A two-dimensional donor in a disc with a magnetic field: Temple and Lehmann bounds

In effective atomic units, H = ½(−i∇ + A)² − 1/r acts in the 2D continuum region r < 3, with ψ = 0 at r = 3. The vector potential A_φ = 0.125r describes a uniform field B = 0.25. States go as e^(imφ). Enclose E, the lowest level with m = 0. Levels are counted within that sector.

Bounds, including intermediate ones, are rounded outwards (lower ones down, upper ones up). Gaps and percentages come from the printed numbers.

If E < ρ ≤ E₂, the second level, then (H − E)(H − ρ) ≥ 0. That gives Temple's E ≥ ⟨H⟩ − variance/(ρ − ⟨H⟩) whenever ⟨H⟩ < ρ. Here ½(m/r + A_φ)² = 0.0078125r². The term 0.0078125r² is at least 0. Removing the wall at r = 3 lowers every level, to the Coulomb level n = 3/2, so E₂ ≥ −1²/(2·1.5²) ≥ −0.2223. Rounding down, take ρ = −0.3.

Put r = 3x and write the radial function as f(x). On 0 < x < 1,
  Hf = [−64x f″ − 64f′ − (384 − 81x³)f]/(1152x).
The measure is x dx, and f needs f(1) = 0. In two dimensions ⟨H²⟩ diverges without the cusp f′(0) = −6f(0), so that is imposed too. The first four basis functions are
  f₁ = 1 − 6x + 5x²,  Hf₁ = 8/9 − (5/3)x + (9/128)x² − (27/64)x³ + (45/128)x⁴
  f₂ = x² − x³,  Hf₂ = −2/9 + (1/6)x + (1/3)x² + (9/128)x⁴ − (9/128)x⁵
  f₃ = x³ − x⁴,  Hf₃ = −½x + (5/9)x² + (1/3)x³ + (9/128)x⁵ − (9/128)x⁶
  f₄ = x⁴ − x⁵,  Hf₄ = −(8/9)x² + (19/18)x³ + (1/3)x⁴ + (9/128)x⁶ − (9/128)x⁷
i, j | ⟨fᵢ, fⱼ⟩ | ⟨fᵢ, Hfⱼ⟩ | ⟨Hfᵢ, Hfⱼ⟩
1, 1 | 1/6 | 19513/322560 | 6659767/61931520
1, 2 | −13/420 | −557/46080 | ≈−0.0337642969
2, 2 | 1/168 | 277/107520 | 1068697/97320960
1, 3 | −17/840 | −10403/967680 | −6719983/185794560
2, 3 | 1/252 | 3533/1330560 | 1973201/164003840
3, 3 | 1/360 | 14647/5322240 | ≈0.0143947611
1, 4 | −1/72 | −97001/10644480 | ≈−0.0379408798
2, 4 | 1/360 | 1841/760320 | ≈0.0128225012
3, 4 | 1/495 | 267049/103783680 | ≈0.0160368877
4, 4 | 1/660 | 514229/207567360 | ≈0.0184022566

Alone, f₁ has ⟨H⟩ = 19513/53760 ≈ 0.36, which isn't below −0.3, so it gives no lower bound.
The 2×2 secular equation 1769472ε² − 2142144ε + 506551 = 0 has roots 0.32225 and 0.88837 (rounded up), so E ≤ 0.32225.
The 3×3 secular equation ε³ − 1.92424ε² − 5.88001ε + 2.06794 ≈ 0 has roots −1.8524, 0.32325 and 3.4535 (rounded up), so E ≤ −1.8524. Lehmann's vector, which maximizes the Temple bound, is near
  f = 2f₁ + 17f₂ − 9f₃ = 2 − 12x + 27x² − 26x³ + 9x⁴,
  Hf = −2 + 4x + (155/192)x² − (123/32)x³ + (243/128)x⁴ − (117/64)x⁵ + (81/128)x⁶,
with ⟨H⟩ = −44975/25344 ≈ −1.775 and variance 1.245. Subtracting 1.245/1.475 ≈ 0.844 gives E ≥ −2.619.
The 4×4 secular equation ε⁴ − 9.694420ε³ + 3.184625ε² + 45.29156ε − 14.62742 ≈ 0 has roots −1.9905, 0.32260, 2.5995 and 8.7630 (rounded up), so E ≤ −1.9905. Lehmann's vector is near
  f = 2f₁ + 22f₂ − 23f₃ + 9f₄ = 2 − 12x + 32x² − 45x³ + 32x⁴ − 9x⁵,
  Hf = −28/9 + (71/6)x − (7663/576)x² + (95/96)x³ + (21/4)x⁴ − (405/128)x⁵ + (9/4)x⁶ − (81/128)x⁷,
with ⟨H⟩ = −65225/32864 ≈ −1.9847 and variance 0.094943. Subtracting 0.094943/1.6847 ≈ 0.0564 gives E ≥ −2.0411.

More polynomials close the gap, which is given relative to Δ = E₂ − E ≈ 2.32:
functions | Ritz upper | Temple with Ritz's vector | Lehmann lower | gap/Δ | seconds
1 | 0.37 | no bound | no bound | – | <0.001
2 | 0.33 | no bound | no bound | – | 0.002
3 | −1.85 | −2.95 | −2.62 | 0.33 | 0.005
4 | −1.990 | −2.065 | −2.038 | 0.021 | 0.006
6 | −1.99657 | −1.99686 | −1.99674 | 7.3e-5 | 0.008
8 | −1.99658189 | −1.99658235 | −1.99658212 | 9.9e-8 | 0.01

The lower bound that each floor gives, with four functions (the last is min Hψ/ψ for a polynomial with one node):
floor | ρ | Lehmann
free atom | −0.2223 | −2.0355
local energy | 0.32 | −2.0241
At ρ = −0.3, raising the lower bound from −2.038 to −1.99658212 closes 86% of the 4-function gap.

The sector's lowest level of H + gr² is concave in g, with slope ⟨r²⟩. Local-energy bounds put it above −1.992915 at g = 0.01, above −2.000275 at g = −0.01 and below −1.996581 at g = 0. The two chords give 0.3666 ≤ ⟨r²⟩ ≤ 0.3694.